Handy–Bessis bounds for the potential x³ − 0.1x on x > 0

A particle is held in x > 0 by a hard wall, where ψ = 0. It has H = ½p² + V, with V = x³ − 0.1x and ħ = m = 1. Bound the lowest level, E₀.

Bounds, including derived ones, are rounded outwards (lower ones down, upper ones up). Unless stated otherwise, widths come from the printed numbers.

The lowest state has no node, so μₜ = ∫xᵗψ dx are the moments of a positive measure. For a test function h, (H − E)h = R with
  R = −0.5h″ + (x³ − 0.1x − E)h.
At E = E₀, ∫Rψ dx = −σh(0), where σ = 0.5|ψ′| at x = 0. Taking h = xᵗ gives
  μₜ₊₃ − 0.1μₜ₊₁ − Eμₜ − 0.5t(t − 1)μₜ₋₂ + σδₜ₀ = 0
With μ₀ = 1, in terms of E, μ₁, μ₂ and μ₃,
  σ = E + 0.1μ₁ − μ₃
  μ₄ = Eμ₁ + 0.1μ₂
  μ₅ = 1 + Eμ₂ + 0.1μ₃
  μ₆ = 3μ₁ + 0.1Eμ₁ + 0.01μ₂ + Eμ₃

Their Hankel matrix must be positive, also when weighted by x. For instance,
  μ₂μ₄ − μ₃² = Eμ₁μ₂ + 0.1μ₂² − μ₃² ≥ 0
  μ₃μ₅ − μ₄² = μ₃ − E²μ₁² − 0.2Eμ₁μ₂ − 0.01μ₂² + Eμ₂μ₃ + 0.1μ₃² ≥ 0
Where that fails, some h has R > 0 and is not negative at a wall, which the integral above forbids at E₀. At E = 1.4,
  h = x³ − 4x² + 4x + 0.4
  h″ = 6x − 8
  R = x⁶ − 4x⁵ + 3.9x⁴ − 0.6x³ + 5.2x² − 8.64x + 3.44
R is positive for x > 0, with minimum 0.093 at x ≈ 0.768. As h > 0 too, the local energy E + R/h exceeds E, and E₀ > 1.4 (Barta).
At E = 2.4,
  h = x⁵ − 5.8x⁴ + 10.4x³ − 3.3x² − 4.5x + 0.004
  h″ = 20x³ − 69.6x² + 62.4x − 6.6
  R = x⁸ − 5.8x⁷ + 10.3x⁶ − 5.12x⁵ + 8.38x⁴ − 34.626x³ + 43.17x² − 20.4004x + 3.2904
R is positive for x > 0, with minimum 0.0091 at x ≈ 0.431. Here h(0) = 0.004, and h changes sign at x ≈ 8.88×10⁻⁴ and 1.87. Kept only where h < 0, so that hR < 0, the test function is a trial state of energy below E, so E₀ < 2.4.
The table has the best bounds found as more moments are used, each with an exactly checked h. Diagonalization guides the search for E. The interval's width is relative to the first excitation energy, E₁ − E₀ ≈ 3.98.

moments up to | matrix size | E₀ | width | seconds
x⁴ | 3 | ≥ −0.1 | — | 0.03
x⁶ | 4 | ≥ 1.6 | — | 0.05
x⁸ | 5 | [1.75, 2.36] | 0.15 | 0.05
x¹⁰ | 6 | [2.157, 2.36] | 0.051 | 0.06
x¹² | 7 | [2.166, 2.204] | 0.0095 | 0.08
x¹⁴ | 8 | [2.1891, 2.1959] | 0.0017 | 0.09
x¹⁶ | 9 | [2.19145, 2.1925] | 2.6×10⁻⁴ | 0.1
x²⁰ | 11 | [2.191936, 2.191971] | 8.8×10⁻⁶ | 0.2
x²⁴ | 13 | [2.19194235, 2.1919434] | 2.6×10⁻⁷ | 0.2

With moments up to x¹⁰: leaving out the matrix weighted by x changes the unrounded width by less than 3%. Any positive factor may multiply both the measure and the test function, which changes the recursion. With moments up to x¹⁰, and factors scaled to the diagonalized state's size:

factor | E₀ | width
exp(−0.7x) | [2.13, 2.26] | 0.033
exp(−2x) | [2.143, 2.232] | 0.022
exp(−5x) | [2.06, 2.25] | 0.048
exp(−0.4x²) | [2.173, 2.203] | 0.0075
exp(−x²) | [2.1913, 2.1943] | 7.5×10⁻⁴
exp(−2x²) | [−27.5, 2.30] | 7.5

With the factor exp(−x²),
  R = −0.5h″ + 2xh′ + (x³ − 2x² − 0.1x + 1 − E)h
  μₜ₊₃ − 2μₜ₊₂ − 0.1μₜ₊₁ + [(2t + 1) − E]μₜ − 0.5t(t − 1)μₜ₋₂ + σδₜ₀ = 0
At E = 2.15,
  h = x⁵ − 10x⁴ + 27x³ − 4x² + 68x + 0.1
  h′ = 5x⁴ − 40x³ + 81x² − 8x + 68
  h″ = 20x³ − 120x² + 162x − 8
  R = x⁸ − 12x⁷ + 46.9x⁶ − 48.15x⁵ + 4.8x⁴ − 14.55x³ + 41.6x² − 23.21x + 3.885
R is positive for x > 0, with minimum 0.12 at x ≈ 0.376. Also h > 0, so E₀ > 2.15.
At E = 2.195,
  h = x⁵ − 5.01x³ − 0.2x² − 20.26x + 0.001
  h′ = 5x⁴ − 15.03x² − 0.4x − 20.26
  h″ = 20x³ − 30.06x − 0.4
  R = x⁸ − 2x⁷ − 5.11x⁶ + 18.625x⁵ − 19.359x⁴ + 6.46795x³ + 1.463x² − 1.2794x + 0.198805
R is positive for x > 0, with minimum 0.0022 at x ≈ 0.898. Here h(0) = 0.001, and h changes sign at x ≈ 4.94×10⁻⁵ and 2.78, so E₀ < 2.195.

moments up to | E₀ with this factor | width | seconds
x⁴ | ≥ 0.9 | — | 0.2
x⁶ | [2.06, 2.54] | 0.12 | 0.04
x⁸ | [2.162, 2.1943] | 0.0081 | 0.05
x¹⁰ | [2.1913, 2.1943] | 7.5×10⁻⁴ | 0.06
x¹² | [2.19177, 2.19202] | 6.3×10⁻⁵ | 0.07
x¹⁴ | [2.191927, 2.191949] | 5.5×10⁻⁶ | 0.09
x¹⁶ | [2.19194246, 2.1919436] | 2.9×10⁻⁷ | 0.1

Together, these bounds put E₀ in [2.19194246, 2.1919434]. E₀ is concave in the coefficient of x in V, with slope ⟨x⟩. The same method gives E₀ ≥ 2.1664554 at −0.13 and E₀ ≥ 2.217377 at −0.07. The chords to E₀ ≤ 2.1919434 at −0.1 put ⟨x⟩ in [0.8477, 0.8496], and diagonalization gives 0.8487.

Let E* be the lowest level for V = x³ − 0.05x. With test functions exp(−x²) h,
  R = −0.5h″ + 2xh′ + (x³ − 2x² − 0.05x + 1 − E)h
  μₜ₊₃ − 2μₜ₊₂ − 0.05μₜ₊₁ + [(2t + 1) − E]μₜ − 0.5t(t − 1)μₜ₋₂ + σδₜ₀ = 0
  σ = −1 + E + 0.05μ₁ + 2μ₂ − μ₃
  μ₄ = −3μ₁ + Eμ₁ + 0.05μ₂ + 2μ₃
  μ₅ = 1 − 6μ₁ + 2Eμ₁ − 4.9μ₂ + Eμ₂ + 4.05μ₃
At E = 2.05,
  h = x³ − 0.2x² + 5x + 0.04
  h′ = 3x² − 0.4x + 5
  h″ = 6x − 0.4
  R = x⁶ − 2.2x⁵ + 5.35x⁴ − 5x³ − 0.92x² + 1.748x + 0.158
R is positive for x > 0, with minimum 0.083 at x ≈ 0.912. Also h > 0, so E* > 2.05.
At E = 2.238,
  h = x⁵ − 4.85x³ − 0.2x² − 20.5x + 0.003
  h′ = 5x⁴ − 14.55x² − 0.4x − 20.5
  h″ = 20x³ − 29.1x − 0.4
  R = x⁸ − 2x⁷ − 4.9x⁶ + 18.262x⁵ − 19.8575x⁴ + 7.9173x³ + 0.4666x² − 1.07115x + 0.196286
R is positive for x > 0, with minimum 0.0051 at x ≈ 0.387. Here h(0) = 0.003, and h changes sign at x ≈ 1.46×10⁻⁴ and 2.76, so E* < 2.238.
Moments up to x¹⁶ put E* in [2.23430453, 2.2343056], and E* − E₀ in [0.04236113, 0.04236314].